Superlattice of three kinds of layer, with ε₁, ε₂, ε₃, ε₄, ε₅, ε₆, ε₇ and ε₈

An infinite stack has layers of kinds A, B and C. A bracket is 1 if the layers that end at i match it, forwards or backwards, and 0 otherwise, where a dot matches any layer. The energy is the sum over i of w = ε₁[B] + ε₂[C] + ε₃[AB] + ε₄[AC] + ε₅[BC] + ε₆[A.A] + ε₇[ACB] + ε₈[B.C]. Bound the least energy per layer, E₀, over all sequences, for (ε₁, ε₂, ε₃, ε₄, ε₅, ε₆, ε₇, ε₈) = (2, 1, 1, 1, 1, 2, −2, −1), (1, 1, −1, −2, 2, −2, 2, −2) and (3, 3, 2, 1, 4, 4, −2, 2).

A sequence is a walk v → v′ on 9 states, the last two symbols, and w(x) is the cost of appending x. For any function u, u(v′) − u(v) telescopes, so E₀ ≥ min [w + u(v′) − u(v)] over all steps. Any cycle's mean cost is an upper bound, and the best u reaches the minimum mean cycle.

For (2, 1, 1, 1, 1, 2, −2, −1), no step is cheaper than appending A to BC, so E₀ ≥ 1 − 2 = −1. Howard's policy iteration chooses one step p from each state, at first the cheapest. It keeps the best cycle, reroutes the states that miss it, and solves u(v) = w − (cycle mean) + u(v′) along p. The next round takes the steps of least w + u(v′). The table gives each round's p, after rerouting, and its u.

v | w(A) | w(B) | w(C) | p₁ | u₁ | p₂ | u₂ | p₃ | u₃
AA | 2 | 3 | 2 | A | 0 | C | 1 | C | 0
AB | 3 | 2 | 2 | B | −3 | C | 0 | C | −1
AC | 3 | 1 | 1 | B | −4 | B | 0 | B | −4/3
BA | 0 | 3 | 1 | A | −2 | C | 0 | C | −1
BB | 1 | 2 | 1 | A | −3 | C | −1 | C | −2
BC | −1 | 3 | 0 | A | −5 | A | −1 | A | −7/3
CA | 0 | 2 | 2 | A | −2 | C | 1 | A | −2/3
CB | 1 | 1 | 2 | A | −3 | C | 0 | B | −5/3
CC | 1 | 2 | 1 | A | −3 | A | 1 | A | −1/3

Gaps are relative to the full range of the energy per layer, from the minimum to the maximum mean cycle, 7/3.
Round 1: repeating (A) gives E₀ ≤ 2. The worst step, AA → AC, gives E₀ ≥ 2 − 4 = −2, a gap of 171%.
Round 2: repeating (BCAC) gives E₀ ≤ 1. A worst step, CA → AA, gives E₀ ≥ 1 − 1 = 0, a gap of 43%.
Round 3: repeating (CBBCAA) gives E₀ ≤ 2/3. Take u = u₃. Then no excess Δ = w + u(v′) − u(v) − 2/3 is negative:

v | u | Δ(A) | Δ(B) | Δ(C)
AA | 0 | 4/3 | 4/3 | 0
AB | −1 | 7/3 | 1/3 | 0
AC | −4/3 | 3 | 0 | 4/3
BA | −1 | 1/3 | 7/3 | 0
BB | −2 | 4/3 | 4/3 | 0
BC | −7/3 | 0 | 3 | 4/3
CA | −2/3 | 0 | 1 | 2/3
CB | −5/3 | 1 | 0 | 2/3
CC | −1/3 | 0 | 0 | 1/3

Δ vanishes along BC → CA → AA → AC → CB → BB → BC, which repeats (AACBBC), so E₀ = (ε₁ + ε₂ + ε₄ + ε₅ + ε₇ + ε₈)/3 = 2/3. No other cycle ties. A cheapest fault, …(AACBBC) AACBC (AACBBC)…, pays 2/3 on CB → BC. Now vary ε₄ alone. As E₀ is concave, certificates at the crossings and limits (not shown) prove the whole table.

a ground state | E₀ | range
(AC) | (3 + 2ε₄)/2 | ε₄ ≤ −5/2
(ACC) | (2 + 2ε₄)/3 | −5/2 ≤ ε₄ ≤ −1
(AACBBC) | (1 + ε₄)/3 | −1 ≤ ε₄ ≤ 2
(C) | 1 | ε₄ ≥ 2

For (1, 1, −1, −2, 2, −2, 2, −2), no step is cheaper than appending A to AC, so E₀ ≥ −2 − 2 = −4.

v | w(A) | w(B) | w(C) | p₁ | u₁
AA | −2 | 0 | −1 | C | 2
AB | −3 | 1 | 3 | A | 0
AC | −4 | 5 | 1 | A | 0
BA | 0 | 0 | −3 | C | 0
BB | −1 | 1 | 1 | A | 2
BC | 0 | 3 | −1 | C | 4
CA | 0 | −2 | −1 | B | 1
CB | −1 | −1 | 3 | A | 2
CC | −2 | 1 | 1 | A | 2

Round 1: repeating (ACAB) gives E₀ ≤ −3. Take u = u₁. Then no excess Δ = w + u(v′) − u(v) + 3 is negative:

v | u | Δ(A) | Δ(B) | Δ(C)
AA | 2 | 1 | 1 | 0
AB | 0 | 0 | 6 | 10
AC | 0 | 0 | 10 | 6
BA | 0 | 5 | 3 | 0
BB | 2 | 0 | 4 | 6
BC | 4 | 0 | 4 | 0
CA | 1 | 4 | 0 | 1
CB | 2 | 0 | 2 | 8
CC | 2 | 0 | 4 | 4

Δ vanishes along AC → CA → AB → BA → AC, which repeats (ABAC), so E₀ = (ε₁ + ε₂ + 2ε₃ + 2ε₄ + 2ε₆ + 2ε₈)/4 = −3. No other cycle ties. A cheapest fault, …(ABAC) AC (ABAC)…, pays 1 on CA → AC. Now vary ε₆ alone.

a ground state | E₀ | range
(A) | ε₆ | ε₆ ≤ −4
(ABAC) | (ε₆ − 4)/2 | −4 ≤ ε₆ ≤ 2
(ABBACC) | −1 | ε₆ ≥ 2

For (3, 3, 2, 1, 4, 4, −2, 2), no step is cheaper than appending A to BC, so E₀ ≥ 1 − 2 = −1.

v | w(A) | w(B) | w(C) | p₁ | u₁ | p₂ | u₂ | p₃ | u₃ | p₄ | u₄
AA | 4 | 5 | 4 | A | 0 | B | 2 | C | 4/3 | C | 0
AB | 6 | 3 | 7 | B | −7 | B | 0 | C | 2 | B | −1
AC | 5 | 5 | 3 | C | −8 | C | −3 | C | 0 | C | −2
BA | 0 | 5 | 6 | A | −4 | B | 2 | A | −4/3 | A | −2
BB | 2 | 3 | 9 | A | −6 | B | 0 | A | −2 | A | −2
BC | −1 | 7 | 5 | A | −9 | A | −5 | A | −7/3 | A | −5
CA | 0 | 7 | 4 | A | −4 | A | −1 | C | 4/3 | A | −2
CB | 2 | 5 | 7 | A | −6 | A | 1 | C | 2 | A | −2
CC | 1 | 9 | 3 | A | −7 | A | −3 | A | −1/3 | A | −3

Gaps are relative to the full range, 5.
Round 1: repeating (A) gives E₀ ≤ 4. The worst step, AA → AC, gives E₀ ≥ 4 − 8 = −4, a gap of 160%.
Round 2: repeating (B) gives E₀ ≤ 3. The worst step, AA → AC, gives E₀ ≥ 4 − 3 − 2 = −1, a gap of 80%.
Round 3: repeating (CAC) gives E₀ ≤ 8/3. The worst step, CB → BA, gives E₀ ≥ 2 − 4/3 − 2 = −4/3, a gap of 80%.
Round 4: repeating (CCAA) gives E₀ ≤ 2. Take u = u₄. Then no excess Δ = w + u(v′) − u(v) − 2 is negative:

v | u | Δ(A) | Δ(B) | Δ(C)
AA | 0 | 2 | 2 | 0
AB | −1 | 3 | 0 | 1
AC | −2 | 3 | 3 | 0
BA | −2 | 0 | 4 | 4
BB | −2 | 0 | 1 | 4
BC | −5 | 0 | 8 | 5
CA | −2 | 0 | 6 | 2
CB | −2 | 0 | 3 | 2
CC | −3 | 0 | 8 | 1

Δ vanishes along CC → CA → AA → AC → CC, which repeats (AACC), so E₀ = (ε₂ + ε₄)/2 = 2. No other cycle ties. A cheapest fault, …(AACC) C (AACC)…, pays 1 on CC → CC. Now vary ε₃ alone.

a ground state | E₀ | range
(AB) | (7 + 2ε₃)/2 | ε₃ ≤ −9/2
(ABB) | (6 + 2ε₃)/3 | −9/2 ≤ ε₃ ≤ −3
(AABB) | (3 + ε₃)/2 | −3 ≤ ε₃ ≤ 1
(AACC) | 2 | ε₃ ≥ 1